Handy–Bessis bounds for the well 0.5x⁴ + 2x²

A particle on the whole line has H = ½p² + V, with V = 0.5x⁴ + 2x² and ħ = m = 1. Bound the lowest level, E₀.

Bounds, including derived ones, are rounded outwards (lower ones down, upper ones up). Widths come from the printed numbers.

The lowest state has no node, so μₜ = ∫xᵗψ dx are the moments of a positive measure. For a test function h, (H − E)h = R with
  R = −0.5h″ + (0.5x⁴ + 2x² − E)h.
At E = E₀, ∫Rψ dx = 0. Taking h = xᵗ for even t gives
  0.5μₜ₊₄ + 2μₜ₊₂ − Eμₜ − 0.5t(t − 1)μₜ₋₂ = 0
With μ₀ = 1, in terms of E and μ₂,
  μ₄ = 2E − 4μ₂
  μ₆ = 2 − 8E + 16μ₂ + 2Eμ₂
  μ₈ = −8 + 32E + 4E² − 52μ₂ − 16Eμ₂
  μ₁₀ = 32 − 64E − 32E² + 88μ₂ + 96Eμ₂ + 4E²μ₂
  μ₁₂ = −16 − 208E + 192E² + 8E³ + 544μ₂ − 376Eμ₂ − 48E²μ₂

Their Hankel matrix must be positive. For instance,
  μ₄ − μ₂² = 2E − 4μ₂ − μ₂² ≥ 0
  μ₂μ₆ − μ₄² = −4E² + 2μ₂ + 8Eμ₂ + 2Eμ₂² ≥ 0
Where that fails, some h has R > 0, which the integral above forbids at E₀. At E = 0.6,
  h = x⁴ − 4x² + 6
  h″ = 12x² − 8
  R = 0.5x⁸ − 5.6x⁴ + 8.4x² + 0.4
R is positive, with minimum 0.40 at x = 0. As h > 0 too, the local energy E + R/h exceeds E, and E₀ > 0.6 (Barta).
At E = 1.3,
  h = x⁶ − 6x⁴ + 15x² − 12.7
  h″ = 30x⁴ − 72x² + 30
  R = 0.5x¹⁰ − x⁸ − 5.8x⁶ + 16.45x⁴ − 8.9x² + 1.51
R is positive, with minimum 0.15 at x ≈ ±0.577. Here h changes sign at x ≈ ±1.26. Kept only where h < 0, so that hR < 0, the test function is a trial state of energy below E, so E₀ < 1.3.
The table has the best bounds found as more moments are used, each with an exactly checked h. Diagonalization guides the search for E. The interval's width is relative to the first excitation energy, E₁ − E₀ ≈ 2.29.

moments up to | largest parity block | E₀ | width | seconds
x⁴ | 2 | ≥ −0.1 | — | 0.02
x⁶ | 2 | ≥ −0.1 | — | 0.02
x⁸ | 3 | ≥ 0.74 | — | 0.02
x¹⁰ | 3 | [0.74, 1.27] | 0.23 | 0.03
x¹² | 4 | [1.042, 1.27] | 0.10 | 0.03
x¹⁴ | 4 | [1.042, 1.087] | 0.020 | 0.03
x¹⁶ | 5 | [1.0788, 1.087] | 0.0036 | 0.03
x²⁰ | 6 | [1.07892, 1.07967] | 3.3×10⁻⁴ | 0.04
x²⁴ | 7 | [1.07932, 1.079430] | 4.8×10⁻⁵ | 0.05
x²⁸ | 8 | [1.0794082, 1.0794111] | 1.3×10⁻⁶ | 0.06
x³² | 9 | [1.07941021, 1.07941089] | 3.0×10⁻⁷ | 0.07

Any positive factor may multiply both the measure and the test function, which changes the recursion. With moments up to x¹², and factors scaled to the diagonalized state's size:

factor | E₀ | width
exp(−0.5x²) | [1.073, 1.0818] | 0.0038
exp(−x²) | [1.07909, 1.0804] | 5.7×10⁻⁴
exp(−3x²) | [−60.0, 1.16] | 27

With the factor exp(−x²),
  R = −0.5h″ + 2xh′ + (0.5x⁴ + 1 − E)h
  0.5μₜ₊₄ + [(2t + 1) − E]μₜ − 0.5t(t − 1)μₜ₋₂ = 0
At E = 1.0784,
  h = x⁶ − 6.6x⁴ − 9.8x² + 124.6
  h′ = 6x⁵ − 26.4x³ − 19.6x
  h″ = 30x⁴ − 79.2x² − 19.6
  R = 0.5x¹⁰ − 3.3x⁸ + 7.0216x⁶ − 4.98256x⁴ + 1.16832x² + 0.03136
R is positive, with minimum 0.031 at x = 0. Also h > 0, so E₀ > 1.0784.
At E = 1.09,
  h = x⁴ + 2x² − 22.4
  h′ = 4x³ + 4x
  h″ = 12x² + 4
  R = 0.5x⁸ + x⁶ − 3.29x⁴ + 1.82x² + 0.016
R is positive, with minimum 0.016 at x = 0. Here h changes sign at x ≈ ±1.96, so E₀ < 1.09.

moments up to | E₀ with this factor | width | seconds
x⁴ | ≥ 0.99 | — | 0.02
x⁶ | [0.99, 1.19] | 0.087 | 0.02
x⁸ | [1.030, 1.088] | 0.025 | 0.03
x¹⁰ | [1.0788, 1.088] | 0.0040 | 0.03
x¹² | [1.07909, 1.0804] | 5.7×10⁻⁴ | 0.03
x¹⁴ | [1.07909, 1.079437] | 1.5×10⁻⁴ | 0.03
x¹⁶ | [1.079401, 1.079437] | 1.6×10⁻⁵ | 0.03
x²⁰ | [1.0794084, 1.07941049] | 9.1×10⁻⁷ | 0.05
x²⁴ | [1.07941038, 1.07941046] | 3.5×10⁻⁸ | 0.05

E₀ is concave in the coefficient of x² in V, with slope ⟨x²⟩. The same method gives E₀ ≥ 1.035012 at 1.8 and E₀ ≥ 1.1223068 at 2.2. The chords to E₀ ≤ 1.07941046 at 2 put ⟨x²⟩ in [0.2144, 0.2220], and diagonalization gives 0.2181.

Perturbation theory about the oscillator 2x², whose lowest state is exp(−x²), multiplies that state by 1 + h₁ + h₂ + …, with
  h₁ = (−3x² − 2x⁴)/32
  h₂ = (126x² + 93x⁴ + 52x⁶ + 12x⁸)/6144
Its partial sums, of the terms as rounded, compare with the best bounds on E₀ as follows.

order | energy term | sum | (sum − nearer bound)/(E₁ − E₀)
0 and 1 | 1.09375 | 1.09375 | 0.0063
2 | −21/1024 ≈ −0.02051 | 1.07324 | −0.0027
3 | 333/32768 ≈ 0.01016 | 1.08340 | 0.0017
4 | ≈ −0.00736 | 1.07604 | −0.0015
5 | ≈ 0.00683 | 1.08287 | 0.0015
6 | ≈ −0.00763 | 1.07524 | −0.0018

Let E* be the lowest level for odd states. With test functions x exp(−x²) h,
  R = −0.5h″ + (2x − x⁻¹)h′ + (0.5x⁴ + 3 − E)h
  0.5μₜ₊₄ + [(2t + 3) − E]μₜ − 0.5t(t + 1)μₜ₋₂ = 0
  μ₄ = −6 + 2E
  μ₆ = 6 − 14μ₂ + 2Eμ₂
  μ₈ = 132 − 56E + 4E² + 20μ₂
At E = 3.2,
  h = x⁴ − 30x² + 300
  h′ = 4x³ − 60x
  h″ = 12x² − 60
  R = 0.5x⁸ − 15x⁶ + 157.8x⁴ − 124x² + 30
R is positive, with minimum 4.7 at x ≈ ±0.646. Also h > 0, so E* > 3.2.
At E = 3.44,
  h = x⁴ + 5x² − 35
  h′ = 4x³ + 10x
  h″ = 12x² + 10
  R = 0.5x⁸ + 2.5x⁶ − 9.94x⁴ + 7.8x² + 0.4
R is positive, with minimum 0.40 at x = 0. Here h changes sign at x ≈ ±1.98, so E* < 3.44.
Moments up to x²⁴ put E* in [3.36978976, 3.36979012], and E* − E₀ in [2.29037930, 2.29037974].